Delsarte–Yudin bounds for 74 particles on the sphere S⁵ with the long-range repulsion −r

N = 74 classical particles lie on the unit sphere in ℝ⁶, and r is the chord between two. The energy E sums −r over all 2701 pairs, and E₀ is its minimum.

Bounds are rounded outwards (lower ones down, upper ones up). Gaps come from the printed bounds, and shares of the gap are rounded so that they add up.

With t = x·y = 1 − r²/2, a pair has f(t) = −(2 − 2t)^(1/2). The zonal polynomials of S⁵ are P₁ = t, P₂ = (6t² − 1)/5, P₃ = (8t³ − 3t)/5, P₄ = (80t⁴ − 48t² + 3)/35, P₅ = (24t⁵ − 20t³ + 3t)/7, P₆ = (112t⁶ − 120t⁴ + 30t² − 1)/21, … By the addition theorem, each structure factor S_k = 1 + (1/37) Σ_pairs P_k(t) is a sum of squares. For h = Σ c_k P_k,
E = 2738 c₀ − 37 h(1) + Σ_pairs (f − h) + 37 Σ_(k≥1) c_k S_k,
so E₀ ≥ 2738 c₀ − 37 h(1) if h ≤ f and c₁, c₂, … ≥ 0.

Where should h touch f? The uniform moments are ⟨t^j⟩ = 0, 1/6, 0, 1/16, 0, 1/32, … If S₁ to S_m vanished, a particle's 73 partners would have Σ t^j = 74⟨t^j⟩ − 1 = −1, 34/3, −1, 29/8, −1, 21/16, … up to j = m. Rule m, the Gauss or Radau quadrature for these sums, puts w partners at each root t of a polynomial. As f's derivatives are nonnegative, its Hermite interpolant there is an h ≤ f. Each has c_k ≥ 0, and proves E₀ ≥ 37 Σ w f. The last column is the rule's own 1 + Σ w P_(m+1)(t), which no real configuration can make negative. All entries are calculated from the unrounded t and w.
m | polynomial | t (w) | f(t) | lower bound | S_(m+1)
1 | 73t + 1 | −0.014 (73) | −1.424 | −3845.9 | −14
2 | (t + 1)(216t − 31) | −1 (10.04), 0.144 (62.96) | −2.000, −1.309 | −3791.8 | −14
3 | 201t² + 15t − 31 | −0.432 (34.32), 0.357 (38.68) | −1.692, −1.134 | −3771.49 | −4.1
4 | (t + 1)(248t² − 32t − 31) | −1 (2.33), −0.295 (39.83), 0.424 (30.84) | −2.000, −1.609, −1.073 | −3768.82 | −3.4
5 | 376t³ + 120t² − 111t − 15 | −0.671 (11.73), −0.125 (37.13), 0.476 (24.15) | −1.828, −1.500, −1.023 | −3767.875 | 0.20
At m = 6 the rule needs w = −0.22 at t = −1. Rule 5 has S₇ = 3.6, S₈ = 1.9, S₉ = −1.0, S₁₀ = 0.68, S₁₁ = 1.6.

For an explicit h of degree 5, round the nodes to −0.7, −0.7, −0.1, −0.1, 0.5, 0.5 (doubled where h is tangent). Calculated unrounded and shown to 6 decimals, f's divided differences are
order 0: −1.843909, −1.843909, −1.48324, −1.48324, −1, −1
order 1: 0.542326, 0.601115, 0.6742, 0.805399, 1
order 2: 0.097982, 0.121808, 0.218666, 0.324334
order 3: 0.039709, 0.080715, 0.176114
order 4: 0.034172, 0.079498
order 5: 0.037772
h = −1.843909 + 0.542326(t + 0.7) + 0.097982(t + 0.7)² + 0.039709(t + 0.7)²(t + 0.1) + 0.034172(t + 0.7)²(t + 0.1)² + 0.037772(t + 0.7)²(t + 0.1)²(t − 0.5)
= −1.414249 + 0.706415t + 0.173699t² + 0.093629t³ + 0.075721t⁴ + 0.037772t⁵
= −1.380566 + 0.748608 P₁ + 0.18261 P₂ + 0.078191 P₃ + 0.033128 P₄ + 0.011017 P₅.
Here f − h = (t + 0.7)²(t + 0.1)²(t − 0.5)² f⁽⁶⁾(ξ)/720 ≥ 0, h(1) = −0.32701 and E₀ ≥ −3767.90.

Rule 5 violates S₉ ≥ 0. Linear programs go further, with h ≤ f proved in interval arithmetic.
degree | k > 5 held at S_k ≈ 0 | nearest shells t (w) with w ≥ 0.01, uncertified | lower bound | next S_k ≤ −0.002 (k ≤ 20) | seconds
9 | 9 | −0.441 (10.63), −0.076 (32.35), 0.483 (23.15) | −3767.823 | – | 0.03

The best of 901 numerical descents has, numerically, 74 inequivalent sites, with t from −0.88 to 0.627. Its verified energy gives −3767.823 ≤ E₀ ≤ −3767.671. Random positions average −3726.51, so the correlation energy (the amount that the upper bound saves) is 41.16. Relative to the correlation energy, the gap is 190% at degree 1, 59% at 2, 9.3% at 3, 2.8% at 4, 0.50% at 5 and 0.37% at 9.

Of the remaining gap of 0.152, Σ (f − h) supplies 73.4% (all shares are uncertified, and from unrounded values). Here the trial's pairs are assigned to the relaxed optimum's nearest shell in t:
r | partners, relaxed | partners, trial | share of gap
1.017 | 23.1 | 24.32 | 55.8%
1.467 | 32.3 | 29.73 | 11.6%
1.698 | 10.6 | 11.92 | 1.5%
1.860 | 6.88 | 7.03 | 4.5%
The S_k supply 26.6%. Forbidding P_k at degree 9 adds the last column to the relative gap. A 0 means zero within the solvers' tolerance.
k | c_k | relaxed S_k | trial S_k | share of gap | loss
1 | 0.748 | 0 | 3.2×10⁻¹¹ | under 0.1% | 2400%
2 | 0.182 | 0 | 1.4×10⁻⁵ | 0.1% | 162%
3 | 0.0769 | 0 | 0.00024 | 0.4% | 46%
4 | 0.0317 | 0 | 0.0031 | 2.4% | 8.2%
5 | 0.0102 | 0 | 0.022 | 5.6% | 2.0%
6 | 0 | 0.57 | 1.1 | 0% | 0
7 | 0 | 2.9 | 2.5 | 0% | 0
8 | 0 | 1.8 | 1.1 | 0% | 0
9 | 0.00151 | 0 | 0.49 | 18.1% | 0.13%

No slack term can exceed the gap, so a ground state has every r ≥ 0.22 (by interval bounds on the last f − h; the trial's least is 0.864) and S₁ ≤ 0.152/(37c₁) ≤ 0.0055, or |Σx| ≤ 0.64.